Lattice gas on the star lattice, with V₁, V₂, V₃, V₄ and V₆

The infinite star lattice has sites (0,−5), (−5,0), (5,0), (3,1), (1,3), (0,5), repeated with periods (4,4) and (−4,8), with metric R² = x² + xy + y². Each site has an occupation n = 0 or 1, and H = Σ V nᵢnⱼ, counting each pair once, with couplings labelled by symmetry class.

class | R² | example | pairs per site
1 | 3 | (5,0) to (3,1) | 1
2 | 4 | (3,1) to (1,3) | 1/2
3 | 13 | (5,0) to (1,3) | 2
4 | 25 | (5,0) to (0,5) | 1
6 | 28 | (5,0) to (−1,4) | 1

Bound the least energy per site E₀ at each density θ from 0 to 1/2, for (V₁, V₂, V₃, V₄, V₆) = (6, −5, 1, 1, 1), (8, 5, 2, 1, 1), (20, 8, 6, 3, 3) and (4, 1, 1, 1, 1).

With spatial averages θ = ⟨n⟩ and P = ⟨nᵢnⱼ⟩, the energy per site is E = V₁P₁ + (1/2)V₂P₂ + 2V₃P₃ + V₄P₄ + V₆P₆. An inequality that holds in every state of a small cluster can be averaged over all the cluster's symmetry images. That makes it a linear constraint on these moments in any configuration, periodic or not. Below, a, b, c, … are the values on a cluster's sites, in order, and brackets give the classes of their pairs. Coexisting domains of two structures attain the chord between their points (θ, E). Kanamori's method proves a chord to be E₀ by writing E minus the chord as a sum of nonnegative terms.

For (6, −5, 1, 1, 1), E = 6P₁ − (5/2)P₂ + 2P₃ + P₄ + P₆. A search of periodic cells suggests these structures, with moments (θ, P₁, P₂, P₃, P₄, P₆):
I: the empty lattice; (0, 0, 0, 0, 0, 0); E = 0
II: particles only at (−1,−3), (−3,−1), (17,0), (19,0), (3,1), (1,3), (7,5), (5,7), (0,17), (0,19), with periods (12,12), (−12,24) (54-site cell); (5/27, 0, 5/27, 0, 0, 0); E = −25/54
III: particles only where 8x + y ≡ 1, 23, 29, 31 mod 36 (18-site cell); (2/9, 0, 2/9, 0, 0, 1/18); E = −1/2
IV: particles only where x + y ≡ 0 mod 2 (6-site cell); (1/3, 0, 1/3, 0, 0, 1/3); E = −1/2
V: particles only where 8x + y ≡ 1, 4, 5, 7, 13, 20, 23, 35 mod 36 (18-site cell); (4/9, 1/9, 4/9, 1/9, 1/6, 2/9); E = 1/6
VI: particles only where x + y ≡ 0, 1, 3 mod 8 (12-site cell); (1/2, 1/6, 1/2, 1/6, 1/3, 1/6); E = 7/12

On the pair a (3,1), b (1,3) [in class 2], L₁ = ⟨b(1−a)⟩ = θ − P₂ ≥ 0.
Chord I–II is exact, as E + (5/2)θ = (5/2)L₁ + 6P₁ + 2P₃ + P₄ + P₆ ≥ 0.
On the 5-site cluster a (4,−1), b (5,0), c (3,1), d (−1,4), e (0,5) [ab, ac, bc, de in class 1; cd, ce in 3; ad, be in 4; ae, bd in 6], the integer N = a+b+c+d+e has ⟨N⟩ = 5θ and ⟨N²⟩ = 5θ + 8P₁ + 4P₃ + 4P₄ + 4P₆, so (N−1)(N−2) ≥ 0 gives L₂ = 1 − 5θ + 4P₁ + 2P₃ + 2P₄ + 2P₆ ≥ 0.
Chord II–III is not proved: E − (−θ − 3/10) = (5/2)L₁ + (3/10)L₂ + (24/5)P₁ + (7/5)P₃ + (2/5)P₄ + (2/5)P₆ ≥ 0 falls 1/45 short, at moments (1/5, 0, 1/5, 0, 0, 0) for which no structure was found.
Chord III–IV is exact, as E + 1/2 = (5/2)L₁ + (1/2)L₂ + 4P₁ + P₃ ≥ 0.
On (4,−1), (5,0), (3,1) [all pairs in class 1], (a+b+c−1)(a+b+c−2) ≥ 0 gives L₃ = 1 − 3θ + 3P₁ ≥ 0.
On the sites of L₂, N = a+b+2c+d+e has ⟨N⟩ = 6θ and ⟨N²⟩ = 8θ + 12P₁ + 8P₃ + 4P₄ + 4P₆, so (N−2)(N−3) ≥ 0 gives L₄ = 3 − 11θ + 6P₁ + 4P₃ + 2P₄ + 2P₆ ≥ 0.
Chord IV–V is exact, as E − (6θ − 5/2) = (5/2)L₁ + L₃ + (1/2)L₄ ≥ 0.
On (5,0), (3,1), (1,3) [ab in 1; bc in 2; ac in 3], (a−b+c)(a−b+c−1) ≥ 0 gives L₅ = θ − P₁ − P₂ + P₃ ≥ 0.
On the sites of L₂, N = a+b+c+d+e has ⟨N⟩ = 5θ and ⟨N²⟩ = 5θ + 8P₁ + 4P₃ + 4P₄ + 4P₆, so (N−2)(N−3) ≥ 0 gives L₆ = 3 − 10θ + 4P₁ + 2P₃ + 2P₄ + 2P₆ ≥ 0.
Chord V–VI is exact, as E − ((15/2)θ − 19/6) = (3/2)L₁ + (5/3)L₃ + L₅ + (1/2)L₆ ≥ 0.

So at chemical potential μ the ground state has θ = 1/3 for 0 < μ < 6 and θ = 4/9 for 6 < μ < 15/2. This leaves out the structures next to an unproved chord. A linear program at fixed θ also bounds E₀, starting from the range that the one-site moment leaves each term alone (Fréchet's inequalities). The table gives its bound at the θ of II, III, IV, V and VI as larger clusters are admitted, and the worst gap there, relative to the 4/3 by which IV beats a random arrangement with the same θ, which has E = 5/6.

θ | 5/27 | 2/9 | 1/3 | 4/9 | 1/2 | gap
each term alone (Fréchet) | −25/54 | −5/9 | −5/6 | −10/9 | −5/4 | 138%
plus L on ≤ 3 sites | −25/54 | −5/9 | −5/6 | −2/9 | 1/12 | 38%
plus L on ≤ 5 sites | −25/54 | −1/2 | −1/2 | 1/6 | 7/12 | 0

For (8, 5, 2, 1, 1), E = 8P₁ + (5/2)P₂ + 4P₃ + P₄ + P₆. The candidates are:
I: θ = 0, E = 0
VII: particles only where 2x + y ≡ 4 mod 6 (6-site cell); (1/6, 0, 0, 0, 0, 0); E = 0
VIII: particles only at (−1,−3), (4,−3), (7,0), (−4,3), (1,3), (1,8), with periods (8,8), (−8,16) (24-site cell); (1/4, 0, 0, 0, 1/4, 0); E = 1/4
IX: particles only where x + y ≡ 3 mod 4 (6-site cell); (1/3, 0, 0, 1/6, 1/6, 0); E = 5/6
X: particles only where 5x + y ≡ 4, 5, 11, 19, 23 mod 24 (12-site cell); (5/12, 1/12, 0, 5/24, 1/4, 1/12); E = 11/6
XI: particles only where x − y ≡ 4, 5 mod 6 (6-site cell); (1/2, 1/6, 0, 1/3, 1/3, 0); E = 3

Chord I–VII is exact, as E = 8P₁ + (5/2)P₂ + 4P₃ + P₄ + P₆ ≥ 0.
On a (4,−1), b (5,0), c (3,1), d (1,3), e (−1,4), f (0,5) [ab, ac, bc, de, df, ef in 1; cd in 2; ad, bd, ce, cf in 3; ae, bf in 4; af, be in 6], N = a+b+c+d+e+f has ⟨N⟩ = 6θ and ⟨N²⟩ = 6θ + 12P₁ + 2P₂ + 8P₃ + 4P₄ + 4P₆, so (N−1)(N−2) ≥ 0 gives L₇ = 1 − 6θ + 6P₁ + P₂ + 4P₃ + 2P₄ + 2P₆ ≥ 0.
Chord VII–VIII is exact, as E − (3θ − 1/2) = (1/2)L₇ + 5P₁ + 2P₂ + 2P₃ ≥ 0.
On a (4,−1), b (5,0), c (3,1), d (1,3) [ab, ac, bc in 1; cd in 2; ad, bd in 3], N = a+b+c+d has ⟨N⟩ = 4θ and ⟨N²⟩ = 4θ + 6P₁ + 2P₂ + 4P₃, so (N−1)(N−2) ≥ 0 gives L₈ = 1 − 4θ + 3P₁ + P₂ + 2P₃ ≥ 0.
Chord VIII–IX is exact, as E − (7θ − 3/2) = (1/2)L₇ + L₈ + 2P₁ + P₂ ≥ 0.
On the sites of L₇, N = a+b+c+d+e+f has ⟨N⟩ = 6θ and ⟨N²⟩ = 6θ + 12P₁ + 2P₂ + 8P₃ + 4P₄ + 4P₆, so (N−2)(N−3) ≥ 0 gives L₉ = 3 − 12θ + 6P₁ + P₂ + 4P₃ + 2P₄ + 2P₆ ≥ 0.
Chord IX–X is exact, as E − (12θ − 19/6) = (2/3)L₃ + L₈ + (1/2)L₉ + P₂ ≥ 0.
On the sites of L₇, N = a+b+2c+2d+e+f has ⟨N⟩ = 8θ and ⟨N²⟩ = 12θ + 20P₁ + 8P₂ + 16P₃ + 4P₄ + 4P₆, so (N−3)(N−4) ≥ 0 gives L₁₀ = 3 − 11θ + 5P₁ + 2P₂ + 4P₃ + P₄ + P₆ ≥ 0.
Chord X–XI is exact, as E − (14θ − 4) = L₃ + L₁₀ + (1/2)P₂ ≥ 0.
So θ = 1/6 for 0 < μ < 3, θ = 1/4 for 3 < μ < 7, θ = 1/3 for 7 < μ < 12 and θ = 5/12 for 12 < μ < 14. At θ = 1/2 the linear program's bound, with Fréchet's inequalities always kept, drops from 3 to 5/2 without L₃ and 17/6 without L₁₀. No other single L matters there.

For (20, 8, 6, 3, 3), E = 20P₁ + 4P₂ + 12P₃ + 3P₄ + 3P₆. The candidates are:
I: θ = 0, E = 0
VII: θ = 1/6, E = 0
VIII: θ = 1/4, E = 3/4
IV: θ = 1/3, E = 7/3
XII: particles only where 7x + 2y ≡ 1, 5, 7, 17 mod 18 (18-site cell); (4/9, 1/9, 2/9, 1/9, 1/9, 7/18); E = 107/18
XIII: particles only at (−4,−9), (0,−7), (0,−5), (3,−4), (4,−3), (−3,−1), (−7,0), (7,0), (−9,1), (3,1), (8,1), (15,1), (−4,3), (1,3), (−3,4), (9,4), (11,4), (0,7), (5,7), (4,9), (5,12), (7,12), with periods (−8,16), (20,8) (48-site cell); (11/24, 1/8, 1/6, 7/48, 7/24, 5/24); E = 77/12
XIV: particles only at (1,−16), (4,−13), (8,−9), (−1,−8), (0,−5), (5,−5), (−1,−3), (4,−3), (9,−1), (−7,0), (−5,0), (−16,1), (3,1), (8,1), (15,1), (1,3), (−13,4), (−3,4), (9,4), (−5,5), (0,7), (5,7), (−9,8), (−1,9), (4,9), (0,17), with periods (12,12), (−12,24) (54-site cell); (13/27, 4/27, 5/27, 4/27, 8/27, 8/27); E = 196/27
XV: particles only where x + y ≡ 0, 3, 5 mod 8 (12-site cell); (1/2, 1/6, 1/6, 1/6, 1/2, 1/6); E = 8

Chord I–VII is exact, as E = 20P₁ + 4P₂ + 12P₃ + 3P₄ + 3P₆ ≥ 0.
Chord VII–VIII is exact, as E − (9θ − 3/2) = (3/2)L₇ + 11P₁ + (5/2)P₂ + 6P₃ ≥ 0.
Chord VIII–IV is exact, as E − (19θ − 4) = (3/2)L₇ + (5/2)L₈ + (7/2)P₁ + P₃ ≥ 0.
On (4,−1), (5,0), (1,3) [ab in 1; ac, bc in 3], (a+b+c−1)(a+b+c−2) ≥ 0 gives L₁₁ = 1 − 3θ + P₁ + 2P₃ ≥ 0.
Chord IV–XII is exact, as E − ((65/2)θ − 17/2) = L₃ + (5/2)L₈ + (3/2)L₉ + (1/2)L₁₁ ≥ 0.
Chord XII–XIII is not proved: E − (34θ − 46/5) = (7/5)L₃ + (8/5)L₈ + (6/5)L₉ + (3/5)L₁₀ + (4/5)L₁₁ ≥ 0 falls 1/30 short.
Chord XIII–XIV is not proved: E − ((182/5)θ − 258/25) = (51/25)L₃ + (4/25)L₈ + (18/25)L₉ + (39/25)L₁₀ + (32/25)L₁₁ ≥ 0 falls 4/75 short.
On a (4,−1), b (5,0), c (3,1), d (1,3), e (0,5) [ab, ac, bc, de in 1; cd in 2; ad, bd, ce in 3; be in 4; ae in 6], N = a+b+c+d+e has ⟨N⟩ = 5θ and ⟨N²⟩ = 5θ + 8P₁ + 2P₂ + 6P₃ + 2P₄ + 2P₆, so (N−2)(N−3) ≥ 0 gives L₁₂ = 3 − 10θ + 4P₁ + P₂ + 3P₃ + P₄ + P₆ ≥ 0.
Chord XIV–XV is exact, as E − (40θ − 12) = (3/2)L₃ + L₈ + (1/2)L₁₁ + 3L₁₂ ≥ 0.
So θ = 1/6 for 0 < μ < 9, θ = 1/4 for 9 < μ < 19 and θ = 1/3 for 19 < μ < 65/2. This leaves out the structures next to an unproved chord. At θ = 1/2 the linear program's bound drops from 8 to 29/4 without L₃, 71/9 without L₁₁ and 71/9 without L₁₂. No other single L matters there.

For (4, 1, 1, 1, 1), E = 4P₁ + (1/2)P₂ + 2P₃ + P₄ + P₆. The candidates are:
I: θ = 0, E = 0
VII: θ = 1/6, E = 0
IX: θ = 1/3, E = 1/2
XI: θ = 1/2, E = 5/3

Chord I–VII is exact, as E = 4P₁ + (1/2)P₂ + 2P₃ + P₄ + P₆ ≥ 0.
Chord VII–IX is exact, as E − (3θ − 1/2) = (1/2)L₇ + P₁ ≥ 0.
Chord IX–XI is exact, as E − (7θ − 11/6) = (1/3)L₃ + (1/2)L₉ ≥ 0.
So θ = 1/6 for 0 < μ < 3 and θ = 1/3 for 3 < μ < 7. At θ = 1/2 the linear program's bound drops from 5/3 to 3/2 without L₃. No other single L matters there.

The searches whose results were kept took 0.3 s, with candidate clusters and inequalities already listed.